How low can the lattice energy of rigid-ion ZrI₄ be, over all crystal structures?

Ions are modelled as classical hard spheres with central point charges: Zr⁴⁺ of radius 0.75 Å and I⁻ of radius 2.2 Å. Two ions that don't overlap have the energy Z_i Z_j/r, with r in Å, so the unit is e²/(4πε₀ Å), about 14.4 eV. The radii only define a model, which needn't reproduce a real compound. Bound E₀, the infimum of the Ewald energy per formula unit over all periodic arrangements with the composition ZrI₄, at any density and with any cell.

Bounds are rounded outwards (lower ones down, upper ones up). Gaps and the bounds on M come from the printed energy bounds.

Onsager spreads each charge over its ion's surface. By Newton's theorem no pair energy changes, and the total with the self-energies Z²/(2R) is a nonnegative field energy. So E₀ ≥ −(16/0.75 + 4/2.2)/2 ≈ −(21.3333 + 1.8182)/2 ≥ −11.58. Shells of like sign may overlap, since that only lowers their repulsion. So the cations' shells can grow by δ if the anions' shrink by δ. The best δ solves 16/(0.75 + δ)² = 4/(2.2 − δ)², and δ = 1.22 gives E₀ ≥ −(16/1.97 + 4/0.98)/2 ≈ −(8.1218 + 4.0816)/2 ≥ −6.11.

The contact distances are Zr–Zr 1.5, Zr–I 2.95, I–I 4.4, and the radius ratio is 0.34. Each structure type (or its antitype) below has its free parameters tuned within a range and is shrunk until ions touch. Only the nearest shells are listed.
type | I around Zr | touching, to 0.5% | volume (Å³) | E, at most
SnF₄ (c/a = 2) | 6 at 3.11, 8 at 5.39 | I–I | 241 | −4.459
SiF₄ | 4 at 2.95, 4 at 4.39 | Zr–I, I–I | 305 | −4.380
The first is I4/mmm with a = 6.223 and c/a = 2, Zr at (0, 0, 0), I at (0, 1/2, 0) and (0, 0, 0.25).
The SnF₄ type lies 1.651 above the better smearing bound. No shells overlap in it, so all of that is field energy.

More generally, replace each pair energy by a smooth h_ij(r) that is no larger beyond contact. If the matrix of Fourier transforms ĥ_ij(k) is positive semidefinite, the sum of h over all pairs and self-pairs is a sum of squares over k, so E₀ ≥ −[h_ZrZr(0) + 4h_II(0)]/2. A semidefinite program takes h_ij as a Gaussian-smoothed pair energy plus a polynomial in r² times a Gaussian, and interval arithmetic verifies it. Its dual is the relaxed optimum, a set of neighbour shells (uncertified, and counted only above 0.02 neighbours) that no crystal need have. Gaps are relative to the best lattice energy found.
method | I touching Zr | h_ZrZr(0), h_II(0) | lower bound | gap | seconds (per Gaussian width)
ionic radii | – | 21.333, 0.455 | −11.58 | 160% | –
shifted radii | – | 8.122, 1.020 | −6.11 | 37% | –
degree 3 | 6.53 | 5.702, 0.997 | −4.845 | 8.7% | 0.2
degree 7 | 6.25 | 5.716, 0.958 | −4.774 | 7.1% | 0.2
degree 15 | 6.21 | 5.7050, 0.9565 | −4.766 | 6.9% | 0.5
degree 23 | 6.21 | 5.704, 0.957 | −4.766 | 6.9% | 0.7
So −4.766 ≤ E₀ ≤ −4.459.

nearest shells | relaxed optimum | SnF₄ type
Zr around Zr | 3.99 at 6.31, 12.4 at 8.15 | 4 at 6.22, 8 at 7.62
I around Zr | 6.21 at 2.95, 27.9 at 6.60 | 6 at 3.11, 8 at 5.39
I around I | 11.3 at 4.40, 17.9 at 6.94 | 12 at 4.40, 6 at 6.22
Without the hard cores between like charges, the bound falls to −5.51, and the optimum has I–I pairs at 2.58.

Write E = −4M/2.95, so that M is an effective Madelung constant at the contact distance. The SnF₄ type has M ≥ 3.288, and no arrangement of these ions has M > 3.515. Its unlike ions are held 3.1113 apart, and referred to that distance its unrounded energy gives the usual Madelung constant 3.4685.